The scattering length of the short-range Ewald potential in the s wave, bounded by its Born series

In the continuum in three dimensions, H = −∇² + g v(r) (ħ = 1, mass ½), with v(r) = erfc(r)/r. At zero energy and ℓ = 0 the radial function R approaches 1 − a/r. How tightly do N Born terms confine a at g = −1.7 and g = 80, and what changes with ℓ = 1?

Bounds are rounded outwards (lower ones down, upper ones up), as is the limit on the eigenvalues x, but coefficients in formulas go to the nearest. Percentages, except shares of μ, come from the printed numbers.

In the Born series a = m₀g − m₁g² + m₂g³ − …, each order inserts v and the zero-energy Green function 1/max(r, s) once more. Piecewise Taylor polynomials enclose these nested integrals in 0.3 s:

m₀ = ∫ r² v dr ≈ 0.2500000
m₁ ≈ 0.07789833, m₂ ≈ 0.02674891, m₃ ≈ 0.009344719, m₄ ≈ 0.003276640, m₅ ≈ 0.001149892, m₆ ≈ 0.0004036190

These are moments of a positive measure μ on the eigenvalues x of the Birman–Schwinger kernel K = √v (−∇²)⁻¹ √v, and a = ∫ g dμ/(1 + gx). Here Tr K ≈ 0.56419 and Tr K² ≈ 0.13241, which exceeds each x², so 0 < x < 1/2.7. For g > −2.7, Jensen's inequality for dμ shows that 0.250000g/(1 + 0.311593g) is below a for repulsion and above it for attraction. For x dμ it gives a ≤ 0.250000g − 0.0778983g²/(1 + 0.343382g). For (1 − 2.7x)dμ, whose mean is (m₁ − 2.7m₂)/(m₀ − 2.7m₁) ≈ 0.143071, it gives a ≥ 0.0646472g/(1 + 0.143071g) + 0.185353g/(1 + 10g/27). With m₀m₂ − m₁² ≈ 0.00061908, m₀m₃ − m₁m₂ ≈ 0.00025248 and m₁m₃ − m₂² ≈ 0.000012434, the two-point Gauss rule sharpens the first formula to (0.250000g + 0.0240616g²)/(1 + 0.407840g + 0.0200845g²). Decimals are shown rounded, while these formulas, the Born sums and the bounds use unrounded ones. The tables use such rules for N moments, fixing nodes at the ends of the range as needed (Radau, Lobatto), and gaps are relative to a as found by direct integration.

At g = −1.7 the sector has no bound state, since 1.7 < 2.7:
N | Born sum | lower | upper | gap
1 | −0.4250 | −1.148 | −0.424 | 74%
2 | −0.6501 | −1.033 | −0.903 | 13%
3 | −0.7815 | −0.996 | −0.9658 | 3.1%
4 | −0.8596 | −0.9818 | −0.97462 | 0.74%
5 | −0.9061 | −0.97539 | −0.974926 | 0.048%
6 | −0.9339 | −0.974965 | −0.97494114 | 0.0024%
Direct integration (uncertified) gives −0.97494144, so the four-term sum misses by 12% and the Gauss rule by 0.033%.

At g = 80 the series diverges, its radius being below m₀/m₁ ≈ 3.209:
N | Born sum | lower | upper | gap
1 | 20.00 | 0.65 | 20.1 | 1620%
2 | −478.5 | 0.77 | 3.73 | 247%
3 | 13220 | 0.89 | 2.49 | 133%
4 | −369500 | 1.07 | 2.16 | 91%
5 | 1.037×10⁷ | 1.08 | 1.35 | 23%
6 | −2.911×10⁸ | 1.174 | 1.34 | 14%
7 | 8.173×10⁹ | 1.175 | 1.215 | 3.3%
Direct integration (uncertified) gives 1.199, so the upper bound has 88% of the slack at N = 4.

With ℓ = 1, R approaches r − a/r²:
m₀ = ∫ r⁴ v dr/3 ≈ 0.06250000
m₁ ≈ 0.002281589, m₂ ≈ 0.0001259076, m₃ ≈ 7.850504×10⁻⁶
Now Tr K ≈ 0.18806 and Tr K² ≈ 0.0062989, so 0 < x < 1/12.5. For g > −12.5, 0.0459410g/(1 + 0.0208282g) + 0.0165590g/(1 + 2g/25) ≤ a ≤ 0.0625000g − 0.00228159g²/(1 + 0.0551842g). At g = −1.7 that is −0.113548 ≤ a ≤ −0.1135264, around the integrated −0.11353615, a gap of 0.019% instead of 3.1%. The Gauss rule (0.0625000g + 0.00249082g²)/(1 + 0.0763586g + 0.000772981g²) gives a ≤ −0.11353594. Numerically, the largest x is 1/14.79 instead of 1/2.849, and its share of μ 38% instead of 86%.

Where the rounded working above lands on a short decimal, the bound is taken one unit further out, to allow for the digits not shown.